He⁺ in an anisotropic trap, odd in z: a two-sided bound from Temple's inequality, and the terms that raise the lower bound

An electron moves at distance r from a charge 2 fixed at the origin, and at distance ρ from the z axis. A harmonic trap centred on the origin has frequency 6 along z and 2 across. E is the lowest level with angular momentum 0 about the z axis that is odd in z. In atomic units
  H = −∇²/2 + V, with V = −2/r + 2ρ² + 18z².
The task is to bound E from both sides, without a basis set. Proved bounds are rounded outwards at each step, starting from unrounded values. The window and the final percentages come from the printed energies, and a number after “at most” is rounded up.

The configurations are 0 ≤ ρ ≤ r, and V = −2/r + 18r² − 16ρ². The lowest state is unique and has no nodes beyond those that its symmetry forces, so it is χ times a function of r and ρ, where χ = z. As ∇²χ = 0, ∇²(χf) = χΔf, where Δf = ∇²f + 2∇χ·∇f/χ. Then
  |∇r|² = 1, |∇ρ|² = 1, ∇r·∇ρ = ρ/r, Δr = 4/r, Δρ = 1/ρ.

Let E₁ be the next level among states of this form, or the start of their continuum if there is none. On these states (H − E)(H − E₁) ≥ 0, as no level lies between. For a trial state with mean ⟨H⟩ < E₁ and variance σ² = ⟨H²⟩ − ⟨H⟩², that gives
  ⟨H⟩ − σ²/(E₁ − ⟨H⟩) ≤ E ≤ ⟨H⟩ (Temple's inequality).
E₁ may be replaced by a proved lower bound that is still above ⟨H⟩, but not by a variational estimate, which is too high. So first bound E₁ from below.

Share the kinetic energy between K = −κ∇²/2 − 2/r and L = −η²∇²/2 + 2ρ² + 18z², with κ + η² = 1.
Take K first. This is hydrogen-like, with levels −2/(κn²), and among all states with this symmetry there is one with n = 2 below those with n = 3. So its two lowest levels are at least K₀ = −1/(2κ) and K₁ = −2/(9κ).
Now take L. This is an oscillator with frequencies 2η across the axis and 6η along it. So its two lowest levels are at least L₀ = 11η and L₁ = 15η.
By Weyl's inequality, E₁ is at least K₁ + L₀ and at least K₀ + L₁. Scan η from 0 to 0.95 in steps of 0.05. Some of the results, including the best, are:
  η | K₁ + L₀ | K₀ + L₁
  0 | −0.23 | −0.50
  0.3 | 3.05 | 3.95
  0.6 | 6.25 | 8.21
  0.9 | 8.73 | 10.86
  0.85 | 8.54 | 10.94
The best is η = 0.85, which proves E₁ ≥ 10.94.

Another way is to use 1/r ≤ 1/ρ, where ρ is the distance from the axis, and leave out the trap across it. The motions along and across the axis then separate. Across it, there is a two-dimensional hydrogen-like atom, with levels −2/n², and with this angular momentum the lowest two have n = 1/2 and 3/2, and are −8 and −8/9. Along it, there is an oscillator of frequency 6, whose two lowest levels of this symmetry are 9 and 21. Exciting one or the other gives at least 8.11 or 13.00, which proves E₁ ≥ 8.11.

The better of these is E₁ ≥ 10.94. Now take ψ = χP exp(−S). For any function g,
  H(χg exp(−S)) = χ(Wg + ∇S·∇g − Δg/2) exp(−S), with W = V + ΔS/2 − |∇S|²/2.
The variance is the mean square of Hψ/ψ − ⟨H⟩, the deviation of the local energy. Each round shows how much of it lies in a few regions, but chooses its term by scanning a fixed list of 20 terms for P and 3 for S, with S limited to three terms in all. A constant in a denominator is tried at two values, and the better is used. Terms are ranked by the lower bound that they give. The best term, one of the next four, the one with the lowest ⟨H⟩ and a few drawn at random are shortlisted and optimized more thoroughly, and the best of them is kept. A large variational calculation, which is no part of the proof, is done first to set the regions and the constants, to measure gains and to judge when to stop.
The tables below are only computed. Those of the shortlists use unrounded values, and leave out near-ties with the best. For each state that is kept, P is optimized again after S is rounded, and ⟨H⟩ and σ² are enclosed by quadrature with rigorous error bounds.

Start with S = 3.8r and P = 1. The local energy is
  W = 5.6/r − 7.22 + 18r² − 16ρ²,
so its mean and variance follow from those of its terms, which are shown rounded:
  term | mean | covariances with the terms so far
  1/r | 1.9000 | 1.2033
  r² | 0.51939 | −0.32895, 0.23380
  ρ² | 0.20776 | −0.13158, 0.09352, 0.071938
Then ⟨H⟩ ≈ 9.445 and σ² ≤ 35.3. Temple's correction is at most 35.3/1.49 ≤ 23.7, which proves −14.3 ≤ E ≤ 9.45.

Round 1. Of four regions, which may overlap, those with the most variance are:
  region | probability | share of σ² | mean deviation there
  r < 0.4 | 19% | 40% | 4.6
  r > 1.2 | 5% | 33% | 11
  ρ < 0.15 | 14% | 37% | 4.6
With S = αr, some shortlisted terms for P have these values of ∇S·∇g − Δg/2:
  g = ρ²: 2αρ²/r − 2
  g = r²: 2αr − 5
  g = r: α − 2/r
  g = ρ⁶/r⁴: −18ρ⁴/r⁴ + 22ρ⁶/r⁶ + 2αρ⁶/r⁵
With all the parameters optimized again for each shortlisted term:
  term | its coefficient | ⟨H⟩ | σ² | lower bound
  ρ² in P | 8.3 | 8.903 | 25.9 | −3.8
  r² − ρ² in S | 2.0 | 8.218 | 3.20 | 7.04
  r² in P | −0.25 | 9.060 | 23.6 | −3.5
  r in P | 11 | 8.813 | 11.6 | 3.34
  ρ⁶/r⁴ in P | 2.5 | 8.876 | 29.3 | −5.3
Keep r² − ρ² in S. Rounded, S = 2r + 2(r² − ρ²) and P = 1.
Then ⟨H⟩ ≈ 8.200 and σ² ≤ 3.19. Temple's correction is at most 3.19/2.74 ≤ 1.17, which proves 7.02 ≤ E ≤ 8.20.

Round 2. Of four regions, which may overlap, those with the most variance are:
  region | probability | share of σ² | mean deviation there
  r < 0.4 | 11% | 30% | 1.9
  r > 1.2 | 12% | 48% | 2.7
  ρ > 1 | 15% | 47% | 2.2
With S = αr + β(r² − ρ²), some shortlisted terms for P have these values of ∇S·∇g − Δg/2:
  g = r: −2/r + α + 2βr − 2βρ²/r
  g = r²: −5 + 2αr + 4βr² − 4βρ²
  g = 1/(2 + r): 2/(r(2 + r)²) − α/(2 + r)² − 2βr/(2 + r)² + 2βρ²/(r(2 + r)²) − 1/(2 + r)³
  g = r² − ρ²: −3 + 2αr − 2αρ²/r + 4βr² − 4βρ²
With all the parameters optimized again for each shortlisted term:
  term | its coefficient | ⟨H⟩ | σ² | lower bound
  r in P | 3.3 | 7.99234 | 0.660 | 7.768
  r² in P | 11 | 7.96804 | 0.847 | 7.683
  1/(2 + r) in P | −1.7 | 8.00129 | 0.776 | 7.737
  r² − ρ² in P | 1.6 | 8.15444 | 2.58 | 7.228
  r² in S | 0.97 | 7.93593 | 0.0271 | 7.9269
Keep r² in S. Rounded, S = 0.88r + 1.72(r² − ρ²) + 0.97r² and P = 1.
Then ⟨H⟩ ≈ 7.935923 and σ² ≤ 0.0272. Temple's correction is at most 0.0272/3.00 ≤ 0.00907, which proves 7.92685 ≤ E ≤ 7.93593.

Round 3. Of four regions, which may overlap, those with the most variance are:
  region | probability | share of σ² | mean deviation there
  r > 1.2 | 4% | 25% | −0.09
  ρ < 0.15 | 7% | 17% | −0.21
  ρ > 1 | 6% | 19% | −0.20
With S = αr + β(r² − ρ²) + γr², some shortlisted terms for P have these values of ∇S·∇g − Δg/2:
  g = r² − ρ²: −3 + 2αr − 2αρ²/r + 4βr² − 4βρ² + 4γr² − 4γρ²
  g = ρ⁶/r⁵: −18ρ⁴/r⁵ + 25ρ⁶/r⁷ + αρ⁶/r⁶ − 10βρ⁶/r⁵ + 10βρ⁸/r⁷ + 2γρ⁶/r⁵
  g = r²: −5 + 2αr + 4βr² − 4βρ² + 4γr²
  g = rρ⁴: −8rρ² − 6ρ⁴/r + 5αρ⁴ + 2βrρ⁴ − 2βρ⁶/r + 10γrρ⁴
  g = 1/(1 + r²): 5/(1 + r²)² − 2αr/(1 + r²)² − 4βr²/(1 + r²)² + 4βρ²/(1 + r²)² − 4γr²/(1 + r²)² − 4r²/(1 + r²)³
With all the parameters optimized again for each shortlisted term:
  term | its coefficient | ⟨H⟩ | σ² | lower bound
  r² − ρ² in P | 0.47 | 7.935325 | 0.0144 | 7.93052
  ρ⁶/r⁵ in P | −0.013 | 7.935850 | 0.0254 | 7.92739
  ρ²/(0.3 + r²) in P | −0.11 | 7.934712 | 0.00799 | 7.93205
  r² in P | 0.27 | 7.936326 | 0.0257 | 7.92777
  rρ⁴ in P | 0.011 | 7.935540 | 0.0243 | 7.92746
  1/(1 + r²) in P | −0.16 | 7.936144 | 0.0244 | 7.92801
Keep ρ²/(0.3 + r²) in P. Rounded, S = 0.81r + 1.83(r² − ρ²) + 0.94r² and P = 1 − 0.11ρ²/(0.3 + r²).
Then ⟨H⟩ ≈ 7.934708 and σ² ≤ 0.00804. Temple's correction is at most 0.00804/3.00 ≤ 0.00268, which proves 7.93202 ≤ E ≤ 7.93471.

Round 4. Of four regions, which may overlap, those with the most variance are:
  region | probability | share of σ² | mean deviation there
  r < 0.4 | 11% | 52% | 0.06
  r > 1.2 | 4% | 18% | 0.04
  ρ < 0.15 | 7% | 47% | −0.03
With S = αr + β(r² − ρ²) + γr², some shortlisted terms for P have these values of ∇S·∇g − Δg/2:
  g = 1/(0.3 + r): 2/(r(0.3 + r)²) − α/(0.3 + r)² − 2βr/(0.3 + r)² + 2βρ²/(r(0.3 + r)²) − 2γr/(0.3 + r)² − 1/(0.3 + r)³
  g = r³: −9r + 3αr² + 6βr³ − 6βrρ² + 6γr³
With all the parameters optimized again for each shortlisted term:
  term | its coefficient | ⟨H⟩ | σ² | lower bound
  1/(0.3 + r) in P | 0.047 | 7.934614 | 0.00209 | 7.93392
  r² − ρ² in P | −0.22 | 7.934643 | 0.00541 | 7.93284
  r³ in P | −0.036 | 7.934773 | 0.00569 | 7.93288
Keep 1/(0.3 + r) in P. Rounded, S = 0.64r + 1.84(r² − ρ²) + 1.01r² and P = 1 − 0.124ρ²/(0.3 + r²) + 0.048/(0.3 + r).
Then ⟨H⟩ ≈ 7.9346219 and σ² ≤ 0.00213. Temple's correction is at most 0.00213/3.00 ≤ 7.10×10⁻⁴, which proves 7.933911 ≤ E ≤ 7.934622.

Round 5. Of four regions, which may overlap, those with the most variance are:
  region | probability | share of σ² | mean deviation there
  r > 1.2 | 4% | 43% | −0.05
  ρ < 0.15 | 7% | 13% | −0.024
  ρ > 1 | 6% | 40% | −0.06
With S = αr + β(r² − ρ²) + γr², some shortlisted terms for P have these values of ∇S·∇g − Δg/2:
  g = ρ⁴/r: −8ρ²/r + 5ρ⁴/r³ + 3αρ⁴/r² − 2βρ⁴/r + 2βρ⁶/r³ + 6γρ⁴/r
  g = ρ⁴/r²: −8ρ²/r² + 9ρ⁴/r⁴ + 2αρ⁴/r³ − 4βρ⁴/r² + 4βρ⁶/r⁴ + 4γρ⁴/r²
With all the parameters optimized again for each shortlisted term:
  term | its coefficient | ⟨H⟩ | σ² | lower bound
  r³ in P | 0.0091 | 7.9345972 | 0.00201 | 7.933927
  ρ⁴/r in P | 0.038 | 7.9344775 | 3.77×10⁻⁴ | 7.934352
  ρ⁴/r² in P | 0.028 | 7.9345373 | 0.00108 | 7.934179
  ρ²/(0.3 + r) in P | no gain (meaning under about 1% of what is left to gain)
Keep ρ⁴/r in P. Rounded, S = 0.63r + 1.78(r² − ρ²) + 1.066r² and P = 1 − 0.106ρ²/(0.3 + r²) + 0.051/(0.3 + r) + 0.04ρ⁴/r.
Then ⟨H⟩ ≈ 7.9344773 and σ² ≤ 3.82×10⁻⁴. Temple's correction is at most 3.82×10⁻⁴/3.00 ≤ 1.28×10⁻⁴, which proves 7.934349 ≤ E ≤ 7.934478.

Round 6. Of four regions, which may overlap, those with the most variance are:
  region | probability | share of σ² | mean deviation there
  r < 0.4 | 11% | 41% | within ±0.0005
  r > 1.2 | 4% | 24% | 0.003
  ρ < 0.15 | 7% | 45% | 0.001
With S = αr + β(r² − ρ²) + γr², some shortlisted terms for P have these values of ∇S·∇g − Δg/2:
  g = 1/(2 + r): 2/(r(2 + r)²) − α/(2 + r)² − 2βr/(2 + r)² + 2βρ²/(r(2 + r)²) − 2γr/(2 + r)² − 1/(2 + r)³
  g = ρ⁴/r³: −8ρ²/r³ + 12ρ⁴/r⁵ + αρ⁴/r⁴ − 6βρ⁴/r³ + 6βρ⁶/r⁵ + 2γρ⁴/r³
With all the parameters optimized again for each shortlisted term:
  term | its coefficient | ⟨H⟩ | σ² | lower bound
  ρ⁶/r⁵ in P | no gain
  r² − ρ² in P | 0.20 | 7.9344730 | 1.80×10⁻⁴ | 7.934413
  1/(2 + r) in P | 1.7 | 7.9344741 | 2.76×10⁻⁴ | 7.934382
  ρ⁴/r² in P | −0.0037 | 7.9344769 | 3.71×10⁻⁴ | 7.934354
  1/(1 + r²) in P | −0.061 | 7.9344795 | 3.25×10⁻⁴ | 7.934371
  ρ⁴/r³ in P | no gain
Keep r² − ρ² in P. Rounded, S = 0.67r + 1.93(r² − ρ²) + 1.07r² and P = 1 − 0.087ρ²/(0.3 + r²) + 0.043/(0.3 + r) + 0.054ρ⁴/r + 0.2(r² − ρ²).
Then ⟨H⟩ ≈ 7.93447322 and σ² ≤ 1.83×10⁻⁴. Temple's correction is at most 1.83×10⁻⁴/3.00 ≤ 6.10×10⁻⁵, which proves 7.9344122 ≤ E ≤ 7.9344733.
Only six rounds were planned, so stop here.

The window is 6.1×10⁻⁵ wide. The large variational calculation gives E ≈ 7.9344696 and E₁ ≤ 12.94 (computed). So 94% of the window lies below E, and a better bound on E₁ could cut Temple's correction by at most 40%.